Order of two Bloch levels at Y in an orthorhombic lattice with space group Pbca

A particle in the infinite continuum has H = −∇² + V, with

V = −0.6 C₁ − 0.4 C₂ + 0.6 C₃
C₁ = cos x cos y cos z
C₂ = sin x sin 2z
C₃ = sin x sin 2y cos z

The coordinates are the phases bᵢ·r of the cell's reciprocal basis, so ∇² = ∂x² + 1.5∂y² + 0.5∂z², with energies in units of ħ²b₁²/2m. Reciprocal vectors G = (h, j, l) have integer entries, and |G|² = h² + 1.5j² + 0.5l².

At Bloch vector k = (0, 1/2, 0), sector A is odd under (x, y, z) → (−x + π, −y, z + π) and (x + π, y, −z + π). Sector B is odd under (x, −y + π, z + π) and (x + π, −y + π, −z). Bound their lowest levels, E_A and E_B, and Δ = E_B − E_A.

Bounds and percentage ranges are rounded outwards (lower limits down, upper ones up), and each term in a sum's upper bound is rounded up. Percentages and bounds on Δ come from the printed numbers.

Term by term V ≥ −(0.6×1 + 0.4×1 + 0.6×1) = −1.6, and subdividing the cell proves V ≥ v = −0.947.

Sector A has symmetrized waves of kinetic energy 0.875, 1.375, 1.375, …, of which 17 are needed.

function | kinetic energy t | mean square
f₁ = cos(y/2) cos z | 0.875 | 1/4
f₂ = cos(x + y/2) | 1.375 | 1/2
f₃ = cos(x − y/2) | 1.375 | 1/2
f₄ = sin(x + y/2) sin z | 1.875 | 1/4
f₅ = sin(x − y/2) sin z | 1.875 | 1/4
f₆ = cos(x + y/2) cos 2z | 3.375 | 1/4
f₇ = cos(x − y/2) cos 2z | 3.375 | 1/4
f₈ = cos(x + 3y/2) | 4.375 | 1/2
f₉ = cos(x − 3y/2) | 4.375 | 1/2
f₁₀ = sin(x + y/2) sin 3z | 5.875 | 1/4
f₁₁ = sin(x − y/2) sin 3z | 5.875 | 1/4
f₁₂ = cos(x + 3y/2) cos 2z | 6.375 | 1/4
f₁₃ = cos(x − 3y/2) cos 2z | 6.375 | 1/4
f₁₄ = cos(x + 5y/2) | 10.375 | 1/2
f₁₅ = cos(x − 5y/2) | 10.375 | 1/2
f₁₆ = cos(x + 5y/2) cos 2z | 12.375 | 1/4
f₁₇ = cos(x − 5y/2) cos 2z | 12.375 | 1/4

C₁f₁ = (1/8) f₂ + (1/8) f₃ + (1/8) f₆ + (1/8) f₇ + (1/8) f₈ + (1/8) f₉ + (1/8) f₁₂ + (1/8) f₁₃
C₂f₁ = (1/4) f₄ + (1/4) f₅ + (1/4) f₁₀ + (1/4) f₁₁
C₃f₁ = −(1/8) f₈ + (1/8) f₉ − (1/8) f₁₂ + (1/8) f₁₃ − (1/8) f₁₄ + (1/8) f₁₅ − (1/8) f₁₆ + (1/8) f₁₇
Vf₁ = −0.075 f₂ − 0.075 f₃ − 0.1 f₄ − 0.1 f₅ − 0.075 f₆ − 0.075 f₇ − 0.15 f₈ − 0.1 f₁₀ − 0.1 f₁₁ − 0.15 f₁₂ − 0.075 f₁₄ + 0.075 f₁₅ − 0.075 f₁₆ + 0.075 f₁₇

So f₁ has energy θ = 0.875, and squared couplings (after normalization) w₂ = 0.075²×2 = 0.01125, w₃ = 0.075²×2 = 0.01125, w₄ = 0.1² = 0.01, w₅ = 0.1² = 0.01, w₆ = 0.075² = 0.005625, w₇ = 0.075² = 0.005625, w₈ = 0.15²×2 = 0.045, w₁₀ = 0.1² = 0.01, w₁₁ = 0.1² = 0.01, w₁₂ = 0.15² = 0.0225, w₁₄ = 0.075²×2 = 0.01125, w₁₅ = 0.075²×2 = 0.01125, w₁₆ = 0.075² = 0.005625 and w₁₇ = 0.075² = 0.005625. W = V − v is nonnegative with mean 0.947 in f₁, so Cauchy–Schwarz gives W ≥ |Wf₁⟩⟨Wf₁|/⟨f₁, Wf₁⟩ (Aronszajn). This rank-one term lifts the lowest level of −∇² + v from −0.072 to at least E, for any E between that and the next level, 0.428, at which Σ w/(t + v − E) ≤ 0.947²/(E + 0.072) − 0.947. At E = 0.4 the left side is 0.0225/0.028 + 0.02/0.528 + 0.01125/2.028 + 0.045/3.028 + 0.02/4.528 + 0.0225/5.028 + 0.0225/9.028 + 0.01125/11.028 ≤ 0.804 + 0.038 + 0.006 + 0.015 + 0.005 + 0.005 + 0.003 + 0.002 = 0.878 and the right is at least 0.953, so E_A ≥ 0.4. V averages 0 in f₂, so f₁ + u f₂ has energy (0.875 − 0.3 u + 2.75 u²)/(1 + 2 u²), and u = 0.14 gives E_A ≤ 0.86.

Sector B starts at t = 0.375, 0.875, 1.875, …, of which nine are needed.

function | t | mean square
g₁ = cos(y/2) − sin(y/2) | 0.375 | 1
g₂ = cos(x + y/2) cos z − sin(x − y/2) cos z | 1.875 | 1/2
g₃ = sin(x + y/2) cos z + cos(x − y/2) cos z | 1.875 | 1/2
g₄ = sin(x + y/2) sin 2z − cos(x − y/2) sin 2z | 3.375 | 1/2
g₅ = cos(x + y/2) sin 2z + sin(x − y/2) sin 2z | 3.375 | 1/2
g₆ = cos(x + 3y/2) cos z + sin(x − 3y/2) cos z | 4.875 | 1/2
g₇ = sin(x + 3y/2) cos z − cos(x − 3y/2) cos z | 4.875 | 1/2
g₈ = cos(x + 5y/2) cos z − sin(x − 5y/2) cos z | 10.875 | 1/2
g₉ = sin(x + 5y/2) cos z + cos(x − 5y/2) cos z | 10.875 | 1/2

C₁g₁ = (1/4) g₂ + (1/4) g₃ + (1/4) g₆ − (1/4) g₇
C₂g₁ = (1/2) g₄ + (1/2) g₅
C₃g₁ = −(1/4) g₆ − (1/4) g₇ − (1/4) g₈ + (1/4) g₉
Vg₁ = −0.15 g₂ − 0.15 g₃ − 0.2 g₄ − 0.2 g₅ − 0.3 g₆ − 0.15 g₈ + 0.15 g₉

Here θ = 0.375, and w₂ = 0.15²/2 = 0.01125, w₃ = 0.15²/2 = 0.01125, w₄ = 0.2²/2 = 0.02, w₅ = 0.2²/2 = 0.02, w₆ = 0.3²/2 = 0.045, w₈ = 0.15²/2 = 0.01125 and w₉ = 0.15²/2 = 0.01125. Now W has mean 0.947, and E = −0.08 lies between −0.572 and −0.072. The sum is 0.0225/1.008 + 0.04/2.508 + 0.045/4.008 + 0.0225/10.008 ≤ 0.023 + 0.016 + 0.012 + 0.003 = 0.054, against 0.947²/0.492 − 0.947 ≥ 0.875, so E_B ≥ −0.08. V averages 0 in g₆, so g₁ + u g₆ has energy (0.375 − 0.3 u + 2.4375 u²)/(1 + 0.5 u²), and u = 0.067 gives E_B ≤ 0.37.

So far −0.94 ≤ Δ ≤ −0.03, which already puts B lower. Now let P project on a sector's n functions of least kinetic energy, listed above or not. Ritz's upper bound ignores the rest. Schur's lower bound keeps the couplings to them, but lowers V to −0.947 among them. Aronszajn's lowers W = V + 0.947 ≥ 0 to WP(PWP)⁻¹PW, and also bounds the second level, which Temple's inequality needs.

sector | n | Ritz (upper) | Schur | Aronszajn | Temple | (upper − best lower)/splitting | time
A | 1 | 0.88 | 0.37 | 0.40 | no bound | 106% | 6 ms
A | 3 | 0.84 | 0.71 | 0.72 | −0.74 | 26% | 7 ms
A | 8 | 0.812 | 0.782 | 0.783 | 0.569 | 6.4% | 7 ms
A | 19 | 0.7959 | 0.7870 | 0.7872 | 0.6835 | 1.9% | 9 ms
A | 42 | 0.7893 | 0.7881 | 0.7881 | 0.7654 | 0.26% | 13 ms
A | 97 | 0.788228 | 0.788217 | 0.788217 | 0.787837 | 0.0024% | 35 ms
A | 214 | 0.78821836 | 0.78821814 | 0.78821814 | 0.78820515 | 4.9×10⁻⁵% | 0.1 s
B | 1 | 0.38 | −0.08 | −0.08 | no bound | 101% | 4 ms
B | 4 | 0.361 | 0.326 | 0.327 | 0.134 | 7.5% | 5 ms
B | 9 | 0.347 | 0.331 | 0.332 | 0.207 | 3.3% | 5 ms
B | 23 | 0.3370 | 0.3344 | 0.3344 | 0.2893 | 0.57% | 7 ms
B | 55 | 0.334659 | 0.334616 | 0.334617 | 0.333508 | 0.0093% | 14 ms
B | 124 | 0.3346223 | 0.3346192 | 0.3346192 | 0.3344879 | 0.00068% | 36 ms

Hence −0.45359916 ≤ Δ ≤ −0.45359584, and B is lower. Among all the levels at this k (uncertified), E_A is shared by bands 3 and 4 and E_B is shared by bands 1 and 2.

First-order perturbation theory gives Δ = −0.5. Second order gives 0.875 − 0.0225/0.5 − 0.02/1 − 0.01125/2.5 − 0.045/3.5 − 0.02/5 − 0.0225/5.5 − 0.0225/9.5 − 0.01125/11.5 ≈ 0.7812053 for A, which is provably too low, by about 1.5% of |Δ|. For B it gives 0.375 − 0.0225/1.5 − 0.04/3 − 0.045/4.5 − 0.0225/10.5 ≈ 0.3345238, which is provably too low, by 0.021% to 0.022% of |Δ|.

Against E_B ≈ 0.33462, at n = 9 the Ritz value, 0.34693, is 0.01231 too high and the Schur bound, 0.33184, is 0.00278 too low. The omitted part of the state has mean kinetic energy 5.4 and mean potential −0.05 (uncertified), where the bound assumes −0.947. Giving every omitted function the least of their kinetic energies, 4.375, makes the Schur bound 0.32467, which multiplies its error by 3.6. Using the floor −1.6 instead makes the Schur bound 0.32886, which multiplies its error by 2.1.